Temple's inequality by Wick ordering in two dimensions

A particle in two dimensions has H = −∇² + V with V = x⁴ + 2y⁴ − xy²/4 + x² + xy/2 (ħ²/2m = 1). E₀ is its lowest energy. Enclose E₀ from the mean and variance of H in a Gaussian.

Bounds are rounded outwards (lower ones down, upper ones up), and energy variances are rounded up. Gaps and percentages come from the rounded numbers as printed.

The ground state is unchanged by every reversal of coordinates that keeps V; let E₁ be the next such level. With V₀ = 9x²/4 + 9y²/4,
  V − V₀ = (x² − y²/4 − 5/8)² + (31/16)(y² − 45/62)² + (1/2)(xy − y/4 + 1/2)² + (7/32)(y + 2/7)² − 1349/868
V₀'s first such excited state is the one that grows as x times its Gaussian, at 3/2 + 3/2 + 3 = 6, so E₁ ≥ 6 − 1349/868 > 22/5 = ρ. If E₁ ≥ ρ, then (H − E₀)(H − ρ) ≥ 0, so a state of mean energy η < ρ and variance σ² gives Temple's bounds η − σ²/(ρ − η) ≤ E₀ ≤ η.

If a Gaussian φ² gives x the variance α, the Wick powers :x²: = x² − α, :x³: = x³ − 3αx and :x⁴: = x⁴ − 6αx² + 3α² are orthogonal, with ⟨(:xⁿ:)²⟩ = n!αⁿ. Mixed powers are their products. In them, the constant term of Hφ/φ is η and the rest gives σ².

Take φ = e^(−x² − y²), with variances (1/4, 1/4). Then
  Hφ/φ = x⁴ + 2y⁴ − xy²/4 − 3x² + xy/2 − 4y² + 4
    = :x⁴: + 2:y⁴: − (1/4):xy²: − (3/2):x²: + (1/2):xy: − :y²: − (1/16):x: + 45/16
  σ² = (3/32) + 2²(3/32) + (1/4)²(1/32) + (3/2)²(1/8) + (1/2)²(1/16) + (1/8) + (1/16)²(1/4) ≤ 0.894
with 42% of that from :y⁴:. So η = 45/16 and E₀ ≥ 45/16 − 0.894/(22/5 − 45/16) > 2.249.

Take φ = e^(−7x²/8 − y²), with variances (2/7, 1/4). Then
  Hφ/φ = x⁴ + 2y⁴ − xy²/4 − 33x²/16 + xy/2 − 4y² + 15/4
    = :x⁴: + 2:y⁴: − (1/4):xy²: − (39/112):x²: + (1/2):xy: − :y²: − (1/16):x: + 545/196
  σ² = (384/2401) + 2²(3/32) + (1/4)²(1/28) + (39/112)²(8/49) + (1/2)²(1/14) + (1/8) + (1/16)²(2/7) ≤ 0.701
with 53% of that from :y⁴:. So η = 545/196 and E₀ ≥ 545/196 − 0.701/(22/5 − 545/196) > 2.347.

So 2.347 ≤ E₀ ≤ 2.781, a gap of 16% of the zero-point energy (2.72). Numerically (uncertified) E₀ ≈ 2.7243. On the same scale the lower bounds 2.249 and 2.347 miss it by 17% and 14%, and the upper bounds 2.813 and 2.781 by 3.3% and 2.1%.